Twelve spin-½ electrons on Haldane's sphere at 2l = 9 with gate-screened repulsion, total spin 0

N = 12 spin-½ electrons share the 10 orbitals of one Landau level on a sphere, a finite shell with l = 9/2. That is one flux quantum above the value 2l = (3/4) N − 1 of the singlet ν = 4/3 state. With n_m the number of pairs of angular momentum 2l − m (spin triplets for odd m, singlets otherwise), and Haldane's pseudopotentials V_m as coefficients,
H = 0.8777 n₀ + 0.404 n₁ + 0.2905 n₂ + 0.2367 n₃ + 0.2053 n₄ + 0.1853 n₅ + 0.172 n₆ + 0.1633 n₇ + 0.1579 n₈ + 0.1554 n₉.
These are the rounded values for 1/r − 1/√(r² + 100) (in units of e²/εℓ) in the n = 0 Landau level, with r the chord in magnetic lengths ℓ and radius √(9/2). There is no neutralizing background. Bound the lowest energy E with total spin S = 0.

After allowing for any numerical error, bounds are rounded outwards (lower ones down, upper ones up), and the certificate's constant down. Gaps come from the printed numbers, and the shares of the excess are rounded to sum to 100%.

The 10 numbers n_m ≥ 0 sum to 66, of which S(S + 1)/2 + 3N(N − 2)/8 = 45 are triplets. Spread evenly over the pair states they give 22.119, the mean energy of all 13,860 states with S = S_z = 0. The best S = 0 vector in 2,592 occupation states (0.3 s) gives E ≤ 20.104. Gaps to the upper bound are given as shares of the 2.015 gained below that mean.

Minimizing ⟨H⟩ over mean n_m, under conditions that every state obeys, bounds E from below. The rank-k density multipole has the square G_k = 12 + 2 Σ R_k(m) n_m ≥ 0, where the 6j symbol in R_k(m) = 10(−1)^m{9/2 9/2 9−m; 9/2 9/2 k} makes it a polynomial in x = (9 − m)(10 − m)/49.5 − 1: R₁ = x, R₂ = (99 x² + 2 x − 33)/64. The spin density gives G′_k = 36 + 2 (Σ_triplet − 3 Σ_singlet) R_k n_m ≥ 0. The eight holes form h_m = n_m − (1/5) w_m ≥ 0 pairs in a channel of w_m states, so n₀ ≥ 19/5, n₁ ≥ 51/5, n₂ ≥ 3 and so on.
With G₁ alone, the minimum 16.437 has n₂ = 225/13, n₃ = 45 and n₄ = 48/13, where R₁ ≈ 0.131, −0.152, −0.394 and G₁ = 0.
With G₁ and G₂ alone, the minimum 18.376 has n₁ = 746/45, n₂ = 21, n₃ ≈ 14.30 and n₉ = 890/63, where R₂ ≈ −0.182, −0.485, −0.485, 1.000 and G₁ = G₂ = 0.
With G₁, …, G₃ alone, the minimum 18.922 has n₁ ≈ 26.87, n₂ ≈ 8.53, n₄ = 163/65, n₅ ≈ 18.13 and n₆ ≈ 9.96, where R₃ ≈ −0.490, −0.261, 0.451, 0.404, 0.092 and G₁ = G₂ = G₃ = 0.
With G₁, …, G₄ alone, the minimum 19.383 has n₀ ≈ 1.35, n₁ ≈ 26.20, n₃ ≈ 5.57, n₄ ≈ 19.65, n₅ ≈ 6.94 and n₉ ≈ 6.28, where R₄ ≈ 0.126, −0.434, 0.382, −0.020, −0.408, 1.000 and G₁ = G₂ = G₃ = G₄ = 0.
Each row gives the bound, and the multipole that its minimum violates most (relative to its constant term), both from unrounded n_m.
conditions | E ≥ | gap | worst multipole | time
G_k, k ≤ 1 | 16.437 | 182% | G₂ = −51 | <1 ms
G_k, k ≤ 2 | 18.376 | 86% | G₃ = −38 | <1 ms
G_k, k ≤ 3 | 18.922 | 59% | G₄ = −30 | <1 ms
G_k, k ≤ 4 | 19.383 | 36% | G₅ = −30 | <1 ms
G_k, k ≤ 5 | 19.582 | 26% | G₆ = −12 | 1 ms
G_k, k ≤ 6 | 19.605 | 25% | G₇ = −7.3 | 2 ms
G_k, k ≤ 8 | 19.608 | 25% | G′₂ = −21 | 2 ms
all G_k, G′_k | 19.608 | 25% | all ≥ 0 | 4 ms
+ holes | 19.979 | 6.2% | all ≥ 0 | 6 ms
Onsager's choice, subtracting the potential's own multipole expansion, gives 19.604 (gap 25%).

A rounded certificate for the full linear program subtracts
0.1263 G₁ + 0.0545 G₂ + 0.0137 G₃ + 0.0013 G′₅ + 0.283 h₀ + 0.0056 h₆ + 0.0014 h₈ + 0.0059 h₉ + 0.0023 (triplets − 45)
from H, leaving the constant −1.18968 and pair energies ≥ 0.32072. So E ≥ 66·0.32072 − 1.18968 ≥ 19.977. The best trial state's excess of 0.127 over that sits, by unrounded values, in G₂ (46%), G₃ (26%), G′₅ (15%) and h₆ (7%), with the other 6% in smaller terms. The unrounded certificate, which isn't printed, proves the stronger 19.979.

For cubic O, O†O + OO† has no three-body part, so it constrains the n_m too. Its positivity for O = a†a†a† (T1: 22 blocks up to 3×3, 20 ms) gives 20.010 (gap 4.7%). Adding O = a†a†a (T2: 27 blocks up to 10×10, 90 ms) gives 20.059 (gap 2.2%). In all, 20.059 ≤ E ≤ 20.104, with the lower bound from the run with T2, whose own certificate isn't printed.

The mean n_m at each optimum, and the structure factor from all the unrounded n_m (uncertified):
m | x | spread evenly | linear program | + T1, T2 | best trial
0 | 0.82 | 7.25 | 3.80 | 3.80 | 3.81
1 | 0.45 | 17.00 | 15.67 | 17.62 | 18.14
2 | 0.13 | 5.73 | 12.46 | 7.45 | 7.26
3 | −0.15 | 13.00 | 10.68 | 13.37 | 11.81
4 | −0.39 | 4.20 | 2.74 | 5.01 | 5.89
5 | −0.60 | 9.00 | 10.35 | 7.98 | 8.59
6 | −0.76 | 2.67 | 1.40 | 3.20 | 3.02
7 | −0.88 | 5.00 | 7.70 | 4.92 | 5.33
8 | −0.96 | 1.15 | 0.60 | 1.54 | 1.02
9 | −1.00 | 1.00 | 0.60 | 1.12 | 1.13
G_k/12 for k = 1, …, 9, linear program: 0, 0, 0, 0.54, 1.29, 0.78, 0.88, 0.18, 0.14.
+ T1, T2: 0.00, 0.04, 0.14, 0.56, 0.49, 0.50, 0.56, 0.63, 0.58.
Best trial: 0.00, 0.09, 0.20, 0.33, 0.47, 0.61, 0.69, 0.65, 0.46.

The same conditions, spin by spin:
S | E ≥ | E ≤
0 | 20.059 | 20.104
1 | 20.059 | 20.126
2 | 20.060 | 20.140
3 | 20.067 | 20.198
4 | 20.111 | 20.252
The ground state must have S ≤ 3. A Zeeman term −B S_z forces S = 4 when B > 0.185, and can't when 0 ≤ B < 0.001.